Checking a proposed bound for a multi-spin Ising model in a transverse field on a wheel with five spokes

Each site has a spin ½ with Pauli matrices X, Y, Z, and a string is a product of these. A bound on the lowest eigenvalue E₀ is claimed by adding the numbered lines. Is the proof sound, and is the claim true?
  (a) H = 4Z₁Z₂Z₆ + 4Z₁Z₅Z₆ + 4Z₂Z₃Z₆ + 4Z₃Z₄Z₆ + 4Z₄Z₅Z₆ − 3X₁ − 3X₂ − 3X₃ − 3X₄ − 3X₅ − 3X₆
    (1) −3X₁ ≥ −3
    (2) −3X₂ + 4Z₁Z₂Z₆ ≥ −5, as these anticommute
    (3) −3X₃ + 4Z₂Z₃Z₆ ≥ −5, as these anticommute
    (4) −3X₄ + 4Z₃Z₄Z₆ ≥ −4, as when one string is ±1 the rest have mean 0
    (5) −3X₅ + 4Z₁Z₅Z₆ ≥ −5, as these anticommute
    (6) −3X₆ + 4Z₄Z₅Z₆ ≥ −5, as these anticommute
    Claim: E₀ ≥ −27
  (b) H = 2Z₁Z₂Z₆ + 2Z₁Z₅Z₆ + 2Z₂Z₃Z₆ + 2Z₃Z₄Z₆ + 2Z₄Z₅Z₆ − 5X₁ − 5X₂ − 5X₃ − 5X₄ − 5X₅ − 5X₆
    (1) −X₁ ≥ −1
    (2) −5X₂ + 2Z₁Z₂Z₆ ≥ −√29, as these anticommute
    (3) −5X₃ + 2Z₂Z₃Z₆ ≥ −√29, as these anticommute
    (4) −5X₄ + 2Z₃Z₄Z₆ ≥ −√29, as these anticommute
    (5) −5X₅ + 2Z₁Z₅Z₆ ≥ −√29, as these anticommute
    (6) −5X₆ + 2Z₄Z₅Z₆ ≥ −√29, as these anticommute
    Claim: E₀ ≥ −1 − 5√29
  (c) H = Z₁Z₂Z₆ + Z₁Z₅Z₆ + Z₂Z₃Z₆ + Z₃Z₄Z₆ + Z₄Z₅Z₆ − 2X₁ − 2X₂ − 2X₃ − 2X₄ − 2X₅ − 2X₆
    (1) −2X₁ − 2X₂ + Z₁Z₂Z₆ ≥ −3, as these anticommute
    (2) −2X₃ + Z₂Z₃Z₆ ≥ −√5, as these anticommute
    (3) −2X₄ + Z₃Z₄Z₆ ≥ −√5, as these anticommute
    (4) −2X₅ + Z₁Z₅Z₆ ≥ −√5, as these anticommute
    (5) −2X₆ + Z₄Z₅Z₆ ≥ −√5, as these anticommute
    Claim: E₀ ≥ −3 − 4√5

Proved bounds are rounded outwards (lower ones down, upper ones up). Percentages come from the rounded numbers as printed.

(a) Line by line:
(1) (−3X₁)² = 9, so the minimum is −3.
(2) (−3X₂ + 4Z₁Z₂Z₆)² = 25, so the minimum is −5.
(3) (−3X₃ + 4Z₂Z₃Z₆)² = 25, so the minimum is −5.
(4) (−3X₄ + 4Z₃Z₄Z₆)² = 25, so the minimum is −5, not −4. It is reached where no one string is ±1.
(5) (−3X₅ + 4Z₁Z₅Z₆)² = 25, so the minimum is −5.
(6) (−3X₆ + 4Z₄Z₅Z₆)² = 25, so the minimum is −5.
The left sides add up to H. With line (4) corrected, the argument proves only E₀ ≥ −3 − 5 − 5 − 5 − 5 − 5 = −28, against the claimed −27.

For an upper bound, take these blocks side by side (unnormalized, with Z = 1 on ↑):
  |↑⟩ + 5|↓⟩ on site 1, with ⟨X₁⟩ = 5/13, ⟨Z₁⟩ = −12/13
  |↑↓⟩ + |↓↑⟩ + 7|↓↓⟩ on sites 2 and 6, with ⟨X₂⟩ = ⟨X₆⟩ = 14/51, ⟨Z₆⟩ = −49/51, ⟨Z₂Z₆⟩ = 47/51
  |↑⟩ + 5|↓⟩ on site 3, with ⟨X₃⟩ = 5/13, ⟨Z₃⟩ = −12/13
  |↑↓⟩ + |↓↑⟩ + 5|↓↓⟩ on sites 4 and 5, with ⟨X₄⟩ = ⟨X₅⟩ = 10/27, ⟨Z₄⟩ = ⟨Z₅⟩ = −25/27, ⟨Z₄Z₅⟩ = 23/27
A term's mean is the product of its parts' means in the blocks. This gives ⟨H⟩ = 4·(−12/13)·(47/51) + 4·(−12/13)·(−25/27)·(−49/51) + 4·(47/51)·(−12/13) + 4·(−12/13)·(−25/27)·(−49/51) + 4·(23/27)·(−49/51) − 3·(5/13) − 3·(14/51) − 3·(5/13) − 3·(10/27) − 3·(10/27) − 3·(14/51) ≤ −22.8256. That does not contradict the claim.

On any set of mutually anticommuting strings P, Σ⟨P⟩² ≤ 1, because the operator Σ⟨P⟩P has the mean Σ⟨P⟩² and squares to that same number. These inequalities can be added with weights. The weighted sets
  5 × {Z₁Z₂Z₆, X₁}
  1 × {Z₁Z₂Z₆, X₆}
  5 × {Z₂Z₃Z₆, X₂}
  1 × {Z₂Z₃Z₆, X₆}
  5 × {Z₃Z₄Z₆, X₃}
  1 × {Z₃Z₄Z₆, X₆}
  4 × {Z₁Z₅Z₆, X₅}
  2 × {Z₁Z₅Z₆, X₆}
  5 × {Z₄Z₅Z₆, X₄}
  1 × {Z₄Z₅Z₆, X₅}
add up to 6⟨Z₁Z₂Z₆⟩² + 6⟨Z₁Z₅Z₆⟩² + 6⟨Z₂Z₃Z₆⟩² + 6⟨Z₃Z₄Z₆⟩² + 6⟨Z₄Z₅Z₆⟩² + 5⟨X₁⟩² + 5⟨X₂⟩² + 5⟨X₃⟩² + 5⟨X₄⟩² + 5⟨X₅⟩² + 5⟨X₆⟩² ≤ 30. By Cauchy–Schwarz, with each squared coupling divided by its coefficient in that sum,
  ⟨H⟩² ≤ 30·(16/6 + 16/6 + 16/6 + 16/6 + 16/6 + 9/5 + 9/5 + 9/5 + 9/5 + 9/5 + 9/5) = 724,
so E₀ ≥ −2√181 ≥ −26.9073. The claim is true, though its proof was not sound.

Hence −26.9073 ≤ E₀ ≤ −22.8256, a gap of 18% of the trial energy's depth below the spectrum's mean (at 0). Numerically (uncertified) E₀ ≈ −23.7051, so the lower bound has 78% of the slack.

(b) Line by line:
(1) (−X₁)² = 1, so the minimum is −1.
(2) (−5X₂ + 2Z₁Z₂Z₆)² = 29, so the minimum is −√29.
(3) (−5X₃ + 2Z₂Z₃Z₆)² = 29, so the minimum is −√29.
(4) (−5X₄ + 2Z₃Z₄Z₆)² = 29, so the minimum is −√29.
(5) (−5X₅ + 2Z₁Z₅Z₆)² = 29, so the minimum is −√29.
(6) (−5X₆ + 2Z₄Z₅Z₆)² = 29, so the minimum is −√29.
The left sides add up to H − (−4X₁), not to H. With the missing term bounded by its size, the argument proves only E₀ ≥ −1 − √29 − √29 − √29 − √29 − √29 − 4 = −5 − 5√29 ≥ −31.9259, against the claimed −1 − 5√29 ≈ −27.9258.

For an upper bound, take the state with X₁ = X₂ = X₃ = X₄ = X₅ = X₆ = 1. Only products of the fixed strings have nonzero means, so ⟨Z₁Z₂Z₆⟩ = ⟨Z₁Z₅Z₆⟩ = ⟨Z₂Z₃Z₆⟩ = ⟨Z₃Z₄Z₆⟩ = ⟨Z₄Z₅Z₆⟩ = 0. This gives ⟨H⟩ = −5 − 5 − 5 − 5 − 5 − 5 = −30. That is below the claimed bound, so the claim is false.

Hence −31.9259 ≤ E₀ ≤ −30, a gap of 6.4% of the trial energy's depth below the spectrum's mean (at 0). Numerically E₀ ≈ −30.6788, so the lower bound has 65% of the slack.

(c) Line by line:
(1) X₁ and X₂ commute, and leave the cross term 2(−2X₁)(−2X₂) = 8X₁X₂. The square is 9 + 8X₁X₂, so the minimum is −√17, not −3.
(2) (−2X₃ + Z₂Z₃Z₆)² = 5, so the minimum is −√5.
(3) (−2X₄ + Z₃Z₄Z₆)² = 5, so the minimum is −√5.
(4) (−2X₅ + Z₁Z₅Z₆)² = 5, so the minimum is −√5.
(5) (−2X₆ + Z₄Z₅Z₆)² = 5, so the minimum is −√5.
The left sides add up to H. With line (1) corrected, the argument proves only E₀ ≥ −√17 − √5 − √5 − √5 − √5 = −4√5 − √17 ≥ −13.0674, against the claimed −3 − 4√5 ≈ −11.9443.

For an upper bound, take these blocks side by side:
  5|↑↑↑⟩ + 6|↑↑↓⟩ + 6|↑↓↑⟩ + 5|↑↓↓⟩ + 6|↓↑↑⟩ + 5|↓↑↓⟩ + 5|↓↓↑⟩ + 6|↓↓↓⟩ on sites 1, 2 and 6, with ⟨X₁⟩ = ⟨X₂⟩ = ⟨X₆⟩ = 60/61, ⟨Z₆⟩ = ⟨Z₁Z₆⟩ = ⟨Z₂Z₆⟩ = 0, ⟨Z₁Z₂Z₆⟩ = −11/61
  |↑↑↑⟩ + |↑↑↓⟩ + |↑↓↑⟩ + |↑↓↓⟩ + |↓↑↑⟩ + |↓↑↓⟩ + |↓↓↑⟩ + |↓↓↓⟩ on sites 3, 4 and 5, with ⟨X₃⟩ = ⟨X₄⟩ = ⟨X₅⟩ = 1, ⟨Z₃⟩ = ⟨Z₅⟩ = ⟨Z₃Z₄⟩ = ⟨Z₄Z₅⟩ = 0
This gives ⟨H⟩ = −11/61 − 2·(60/61) − 2·(60/61) − 2 − 2 − 2 − 2·(60/61) = −737/61 ≤ −12.0819. That is below the claimed bound, so the claim is false.

Hence −13.0674 ≤ E₀ ≤ −12.0819, a gap of 8.2% of the trial energy's depth below the spectrum's mean (at 0). Numerically E₀ ≈ −12.4286, so the lower bound has 65% of the slack.